The hyperfine ground state of a donor with 101 nuclei

A spin 1/2, S₁, has H = Σ A S₁·I (model values, MHz) with 1 × ⁷⁵As (I = 3/2, A = 60), 4 × ²⁹Si (I = 1/2, A = 50), 12 × ²⁹Si (I = 1/2, A = 40), 12 × ²⁹Si (I = 1/2, A = 6), 24 × ²⁹Si (I = 1/2, A = 4), 24 × ²⁹Si (I = 1/2, A = 3) and 24 × ²⁹Si (I = 1/2, A = 1). Bound the lowest energy E₀.

Bounds are rounded outwards (lower ones down, upper ones up), term by term in the sums for δ. Errors come from the printed bounds.

E₀ is at least the sum of the minima of H's parts, and for spins a ≤ b a dot product lies between −a(b+1) and ab. Nucleus by nucleus, E₀ ≥ −60×(1/2)×(3/2 + 1) − 4×50×(1/2)×(1/2 + 1) − 12×40×(1/2)×(1/2 + 1) − 12×6×(1/2)×(1/2 + 1) − 24×4×(1/2)×(1/2 + 1) − 24×3×(1/2)×(1/2 + 1) − 24×1×(1/2)×(1/2 + 1) = −783.

Call the groups' total spins S₂ to S₈. A star of bonds has no sign problem, so by Perron–Frobenius the ground state has each at its largest size, K = 3/2 for S₂, 4×1/2 = 2 for S₃, 12×1/2 = 6 for S₄, 12×1/2 = 6 for S₅, 24×1/2 = 12 for S₆, 24×1/2 = 12 for S₇ and 24×1/2 = 12 for S₈. Lieb–Mattis gives its total spin, S = |3/2 + 2 + 6 + 6 + 12 + 12 + 12 − 1/2| = 51. The collinear state gives E₀ ≤ −(1/2)×(60×3/2 + 50×2 + 40×6 + 6×6 + 4×12 + 3×12 + 1×12) = −281, and group by group E₀ ≥ −60×(1/2)×(3/2 + 1) − 50×(1/2)×(2 + 1) − 40×(1/2)×(6 + 1) − 6×(1/2)×(6 + 1) − 4×(1/2)×(12 + 1) − 3×(1/2)×(12 + 1) − 1×(1/2)×(12 + 1) = −363.

Slice the couplings into nested layers, each with one coupling to a sum of spins S(…):
  10 S₁·S₂ ≥ −10×(1/2)×(3/2 + 1) = −12.5
  10 S₁·S(2,3) ≥ −10×(1/2)×(7/2 + 1) = −22.5
  34 S₁·S(2,3,4) ≥ −34×(1/2)×(19/2 + 1) = −178.5
  2 S₁·S(2,3,4,5) ≥ −2×(1/2)×(31/2 + 1) = −16.5
  S₁·S(2…6) ≥ −1×(1/2)×(55/2 + 1) = −14.25
  2 S₁·S(2…7) ≥ −2×(1/2)×(79/2 + 1) = −40.5
  S₁·S(2…8) ≥ −1×(1/2)×(103/2 + 1) = −26.25
So E₀ ≥ −311.

For spin 1/2 and A > 0 the ground state has every group up and the central spin down, mixed with single flip-flops. Its energy is −ΣAK/2 − δ, where the secular equation reads δ = Σ A²K/(2ΣAK + 2δ − A). Here 2ΣAK = 1124 and A²K = 60²×3/2 = 5400, 50²×2 = 5000, 40²×6 = 9600, 6²×6 = 216, 4²×12 = 192, 3²×12 = 108, 1²×12 = 12. The right side falls with δ, so upper and lower bounds alternate, starting from half the largest A:
  δ ≤ 30 gives δ ≥ 5400/1124 + 5000/1134 + 9600/1144 + 216/1178 + 192/1180 + 108/1181 + 12/1183 ≥ 4.8 + 4.4 + 8.39 + 0.18 + 0.16 + 0.09 + 0.01 = 18.03
  δ ≥ 18.03 gives δ ≤ 5400/1100.06 + 5000/1110.06 + 9600/1120.06 + 216/1154.06 + 192/1156.06 + 108/1157.06 + 12/1159.06 ≤ 4.91 + 4.51 + 8.58 + 0.19 + 0.17 + 0.1 + 0.02 = 18.48
  δ ≤ 18.48 gives δ ≥ 5400/1100.96 + 5000/1110.96 + 9600/1120.96 + 216/1154.96 + 192/1156.96 + 108/1157.96 + 12/1159.96 ≥ 4.904 + 4.5 + 8.564 + 0.187 + 0.165 + 0.093 + 0.01 = 18.423
  δ ≥ 18.423 gives δ ≤ 5400/1100.846 + 5000/1110.846 + 9600/1120.846 + 216/1154.846 + 192/1156.846 + 108/1157.846 + 12/1159.846 ≤ 4.906 + 4.502 + 8.565 + 0.188 + 0.166 + 0.094 + 0.011 = 18.432
So E₀ ≥ −(1124/4 + 18.432) = −299.432, and E₀ ≤ −299.423.

From above, couple spins of sizes a and b to c (a ⊗ b → c), step by step. In a coupled state Sᵢ acts as gᵢS(X) (projection theorem), with g = 1 at first. Joining X to Y adds the energy G times the product S(X)·S(Y), where G = Σ A gᵢgⱼ over the bonds between them:
  Align S(2,3,4) to 19/2: g = 3/19 for spin 3/2, 4/19 for spin 2 and 12/19 for spin 6.
  Align S(5,6,7,8) to 42: g = 1/7 for spin 6 and 2/7 for spin 12.
  S₁ with S(2,3,4), 1/2 ⊗ 19/2 → 9: product (90 − 0.75 − 99.75)/2 = −5.25, G = 60×(3/19) + 50×(4/19) + 40×(12/19) = 860/19, energy −4515/19; g scales by (0.75 − 5.25)/90 = −1/20 and 21/20.
  S(1,2,3,4) with S(5,6,7,8), 9 ⊗ 42 → 51: product (2652 − 90 − 1806)/2 = 378, G = 6×(−1/20)×(1/7) + 4×(−1/20)×(2/7) + 3×(−1/20)×(2/7) + 1×(−1/20)×(2/7) = −11/70, energy −59.4.
So E₀ ≤ −4515/19 − 59.4 = −28218/95, with S = 51.

Diagonalizing 8 states certifies −299.4279 ≤ E₀ ≤ −299.4278 MHz. Measured from the upper end, and relative to the 18.4278 that it gains below the collinear state, the errors are 2624% for nuclei, 345% for groups, 63% for layers, 0.023% for δ's lower bound on E₀ and 13% for the coupled state. At total Sᶻ = 51, ⟨Sᶻ⟩ ≈ −0.468 for S₁, 1.491 for S₂, 1.992 for S₃, 5.985 for S₄, 6.000 for S₅, 12.000 for S₆, 12.000 for S₇ and 12.000 for S₈.